Overlapping pair projectors on a graph of eight sites and eight bonds

Each site has d states, and Pᵢⱼ projects two sites on the pair state (i,j) = Σₖ|kk⟩/√d. Enclose the lowest eigenvalue E₀ of
  (a) H = −P₁₂ − 2P₂₃ − 2P₃₄ − P₃₅ − P₄₆ − 2P₅₆ − 2P₆₇ − P₇₈, with d = 5
  (b) H = −2P₁₂ − P₂₃ − 2P₃₄ − 2P₃₅ − 2P₄₆ − 2P₅₆ − P₆₇ − 2P₇₈, with d = 5
  (c) H = −3P₁₂ − 2P₂₃ − 3P₃₄ − 3P₃₅ − 3P₄₆ − 3P₅₆ − 2P₆₇ − 3P₇₈, with d = 3
  (d) H = −P₁₂ − 3P₂₃ − 2P₃₄ − P₃₅ − 2P₄₆ − P₅₆ − 3P₆₇ − P₇₈, with d = 5

Bounds, including intermediate ones, are rounded outwards (lower ones down, upper ones up). Percentages come from the rounded numbers as printed.

(a) Giving each term its own lowest eigenvalue, E₀ ≥ −12. Two projectors that share a site obey PP′P = P/d², so their ranges overlap by 1/d. Divide each bond's coupling into weights w for its two ends. Around one site, Σ wP is then at most the top eigenvalue of the Gram matrix with diagonal w and other entries √(ww′)/d. That matrix is diagonal plus rank one, so a number λ, no less than any w, is at least that eigenvalue if Σ w/(dλ − (d − 1)w) ≤ 1. Split −H into the left sides of
  P₁₂ + (1/2)P₂₃ ≤ 1.04, as 1/1.2 + 0.5/3.2 ≤ 0.9896
  (3/2)P₂₃ + 2P₃₄ + P₃₅ ≤ 2.29, as 1.5/5.45 + 2/3.45 + 1/7.45 ≤ 0.9892
  P₄₆ + 2P₅₆ + (3/2)P₆₇ ≤ 2.29, as 1/7.45 + 2/3.45 + 1.5/5.45 ≤ 0.9892
  (1/2)P₆₇ + P₇₈ ≤ 1.04, as 0.5/3.2 + 1/1.2 ≤ 0.9896
So E₀ ≥ −6.66.

For an upper bound, take 3a + b + c with a = (1,2)(3,4)(5,6)(7,8), b = (1,2)(3,4)(5,8)(6,7), c = (1,4)(2,3)(5,6)(7,8). Two such products, drawn together, form loops, and overlap by d^(loops − pairs). Pᵢⱼ multiplies that by 1 if i and j are an odd number of steps apart on a loop, by 1/d if an even number, and by 1/d² if on different loops. So
  ⟨a|H|a⟩ = −(6 + 6/25) = −156/25
  ⟨a|b⟩ = 1/5, ⟨a|H|b⟩ = −(1/5)(8 + 4/25) = −204/125
  ⟨a|c⟩ = 1/5, ⟨a|H|c⟩ = −(1/5)(8 + 4/25) = −204/125
  ⟨b|H|b⟩ = −(5 + 7/25) = −132/25
  ⟨b|c⟩ = 1/25, ⟨b|H|c⟩ = −(1/25)(10 + 2/25) = −252/625
  ⟨c|H|c⟩ = −(5 + 7/25) = −132/25
and ⟨H⟩ = [9·(−156/25) + 6·(−204/125) + 6·(−204/125) − 132/25 + 2·(−252/625) − 132/25]/[9 + 6·(1/5) + 6·(1/5) + 1 + 2·(1/25) + 1] ≤ −6.4621.

Hence −6.66 ≤ E₀ ≤ −6.4621, a gap of 3.3% of the trial energy's depth below the spectrum's mean (at −12/25).

(b) Term by term, E₀ ≥ −14. Split −H into the left sides of
  2P₁₂ + (1/2)P₂₃ ≤ 2.03, as 2/2.15 + 0.5/8.15 ≤ 0.9916
  (1/2)P₂₃ + 2P₃₄ + 2P₃₅ ≤ 2.45, as 0.5/10.25 + 2/4.25 + 2/4.25 ≤ 0.9900
  2P₄₆ + 2P₅₆ + (1/2)P₆₇ ≤ 2.45, as 2/4.25 + 2/4.25 + 0.5/10.25 ≤ 0.9900
  (1/2)P₆₇ + 2P₇₈ ≤ 2.03, as 0.5/8.15 + 2/2.15 ≤ 0.9916
So E₀ ≥ −8.96.

For an upper bound, take a + b with a = (1,2)(3,4)(5,6)(7,8), b = (1,2)(3,5)(4,6)(7,8). So
  ⟨a|H|a⟩ = −(8 + 6/25) = −206/25
  ⟨a|b⟩ = 1/5, ⟨a|H|b⟩ = −(1/5)(12 + 2/25) = −302/125
  ⟨b|H|b⟩ = −(8 + 6/25) = −206/25
and ⟨H⟩ = [−206/25 + 2·(−302/125) − 206/25]/[1 + 2·(1/5) + 1] = −8.88.

Hence −8.96 ≤ E₀ ≤ −8.88, a gap of 0.96% of the trial energy's depth below the spectrum's mean (at −14/25).

(c) Term by term, E₀ ≥ −22. Split −H into the left sides of
  3P₁₂ + P₂₃ ≤ 3.16, as 3/3.48 + 1/7.48 ≤ 0.9958
  P₂₃ + 3P₃₄ + 3P₃₅ ≤ 4.21, as 1/10.63 + 3/6.63 + 3/6.63 ≤ 0.9991
  3P₄₆ + 3P₅₆ + P₆₇ ≤ 4.21, as 3/6.63 + 3/6.63 + 1/10.63 ≤ 0.9991
  P₆₇ + 3P₇₈ ≤ 3.16, as 1/7.48 + 3/3.48 ≤ 0.9958
So E₀ ≥ −14.74.

For an upper bound, take a + b with a = (1,2)(3,4)(5,6)(7,8), b = (1,2)(3,5)(4,6)(7,8). So
  ⟨a|H|a⟩ = −(12 + 10/9) = −118/9
  ⟨a|b⟩ = 1/3, ⟨a|H|b⟩ = −(1/3)(18 + 4/9) = −166/27
  ⟨b|H|b⟩ = −(12 + 10/9) = −118/9
and ⟨H⟩ = [−118/9 + 2·(−166/27) − 118/9]/[1 + 2·(1/3) + 1] = −130/9 ≤ −14.4444.

Hence −14.74 ≤ E₀ ≤ −14.4444, a gap of 2.5% of the trial energy's depth below the spectrum's mean (at −22/9). Numerically (uncertified) E₀ ≈ −14.5980, so the upper bound has 52% of the slack.

(d) Term by term, E₀ ≥ −14. Split −H into the left sides of
  P₁₂ + P₂₃ ≤ 1.2, as 1/2 + 1/2 = 1
  2P₂₃ + 2P₃₄ + P₃₅ ≤ 2.51, as 2/4.55 + 2/4.55 + 1/8.55 ≤ 0.9961
  2P₄₆ + P₅₆ + 2P₆₇ ≤ 2.51, as 2/4.55 + 1/8.55 + 2/4.55 ≤ 0.9961
  P₆₇ + P₇₈ ≤ 1.2, as 1/2 + 1/2 = 1
So E₀ ≥ −7.42.

For an upper bound, take a + b with a = (1,2)(3,4)(5,8)(6,7), b = (1,4)(2,3)(5,8)(6,7). So
  ⟨a|H|a⟩ = −(6 + 8/25) = −158/25
  ⟨a|b⟩ = 1/5, ⟨a|H|b⟩ = −(1/5)(9 + 5/25) = −46/25
  ⟨b|H|b⟩ = −(6 + 8/25) = −158/25
and ⟨H⟩ = [−158/25 + 2·(−46/25) − 158/25]/[1 + 2·(1/5) + 1] = −34/5 = −6.8.

Hence −7.42 ≤ E₀ ≤ −6.8, a gap of 9.9% of the trial energy's depth below the spectrum's mean (at −14/25).